How low can the lattice energy of rigid-ion Cs₃SF be, over all crystal structures?

Ions are modelled as classical hard spheres with central point charges: Cs⁺ of radius 1.7 Å, S²⁻ of radius 1.85 Å and F⁻ of radius 1.35 Å. Two ions that don't overlap have the energy Z_i Z_j/r, with r in Å, so the unit is e²/(4πε₀ Å), about 14.4 eV. The radii only define a model, which needn't reproduce a real compound. Bound E₀, the infimum of the Ewald energy per formula unit over all periodic arrangements with the composition Cs₃SF, at any density and with any cell.

Bounds are rounded outwards (lower ones down, upper ones up), and the separate crystals' energies up. Gaps come from the printed bounds, as does the final percentage saved, which is rounded up.

Onsager spreads each charge over its ion's surface. By Newton's theorem no pair energy changes, and the total with the self-energies Z²/(2R) is a nonnegative field energy. So E₀ ≥ −(3/1.7 + 4/1.85 + 1/1.35)/2 ≈ −(1.7647 + 2.1622 + 0.7407)/2 ≥ −2.334. Shells of like sign may overlap, since that only lowers their repulsion. So the cations' shells can grow by δ if the anions' shrink by δ. The best δ solves 3/(1.7 + δ)² = 4/(1.85 − δ)² + 1/(1.35 − δ)², and δ = −0.21 gives E₀ ≥ −(3/1.49 + 4/2.06 + 1/1.56)/2 ≈ −(2.0134 + 1.9417 + 0.641)/2 ≥ −2.299.

The contact distances are Cs–Cs 3.4, Cs–S 3.55, Cs–F 3.05, S–S 3.7, S–F 3.2, F–F 2.7, and the radius ratios are 0.92 and 1.26. Each structure type (or its antitype) below has its free parameters tuned within a range and is shrunk until ions touch. Only the nearest shells are listed.
type | S around Cs | F around Cs | touching, to 0.5% | volume (Å³) | E, at most
ilmenite (c/a = 2.81) | 2 at 3.55, 1 at 4.85 | 2 at 3.05–3.07, 1 at 5.83 | Cs–S, Cs–F | 214 | −1.8845
tilted perovskite (c/a = 2.3) | 1 at 3.55, 2 at 4.17 | 2 at 3.05, 2 at 6.07 | Cs–S, Cs–F | 208 | −1.8815
BaNiO₃ (c/a = 0.7) | 2 at 3.75, 2 at 4.27 | 2 at 3.05, 2 at 5.21 | Cs–F | 188 | −1.8719
cubic perovskite | 4 at 4.31, 8 at 7.47 | 2 at 3.05, 8 at 6.82 | Cs–F | 227 | −1.7897
The first is R-3 (hexagonal axes) with a = 8.080 and c/a = 2.807, S at (0, 0, 0.369), F at (0, 0, 0.157), Cs at (0.307, 0.07, 0.248). Separate crystals, Cs₂S (fluorite type, −1.419376) + CsF (CsCl type, −0.577926), give −1.9973, which is lower.
The ilmenite type lies 0.4145 above the better smearing bound. No shells overlap in it, so all of that is field energy.

More generally, replace each pair energy by a smooth h_ij(r) that is no larger beyond contact. If the matrix of Fourier transforms ĥ_ij(k) is positive semidefinite, the sum of h over all pairs and self-pairs is a sum of squares over k, so E₀ ≥ −[3h_CsCs(0) + h_SS(0) + h_FF(0)]/2. A semidefinite program takes h_ij as a Gaussian-smoothed pair energy plus a polynomial in r² times a Gaussian, and interval arithmetic verifies it. Its dual is the relaxed optimum, a set of neighbour shells (uncertified, and counted only above 0.02 neighbours) that no crystal need have. Gaps are relative to the best lattice energy found.
method | S touching Cs | F touching Cs | h_CsCs(0), h_SS(0), h_FF(0) | lower bound | gap | seconds (per Gaussian width)
ionic radii | – | – | 0.588, 2.162, 0.741 | −2.334 | 17% | –
shifted radii | – | – | 0.67114, 1.94175, 0.64103 | −2.299 | 15% | –
degree 3 | 3.79 | 3.03 | 0.585, 1.836, 0.620 | −2.106 | 5.4% | 0.7
degree 7 | 3.7 | 2.35 | 0.59376, 1.75788, 0.58037 | −2.0598 | 3.1% | 1.4
degree 15 | 3.66 | 2.32 | 0.5916, 1.7562, 0.5793 | −2.0552 | 2.9% | 2.6
degree 23 | 3.66 | 2.31 | 0.59156, 1.75609, 0.57920 | −2.0550 | 2.9% | 4.5
So −2.0550 ≤ E₀ ≤ −1.9973.

nearest shells | relaxed optimum | ilmenite type
Cs around Cs | 9.42 at 3.93, 16.3 at 6.02 | 3 at 3.90–3.95, 2 at 4.51
S around Cs | 3.66 at 3.55, 9.96 at 6.61 | 2 at 3.55, 1 at 4.85
F around Cs | 2.31 at 3.05, 6.53 at 6.03 | 2 at 3.05–3.07, 1 at 5.83
S around S | 6.79 at 5.26, 7.01 at 7.19 | 3 at 4.94, 1 at 5.94
F around S | 7.15 at 4.62, 2.75 at 6.60 | 1 at 4.81, 3 at 5.42
F around F | 0.89 at 3.99, 4.85 at 6.01 | 3 at 4.69, 1 at 7.12
Without the hard cores between like charges, the gap grows by less than a hundredth of itself.

So forming Cs₃SF from the separate crystals above can save at most 2.9% of their lattice energy.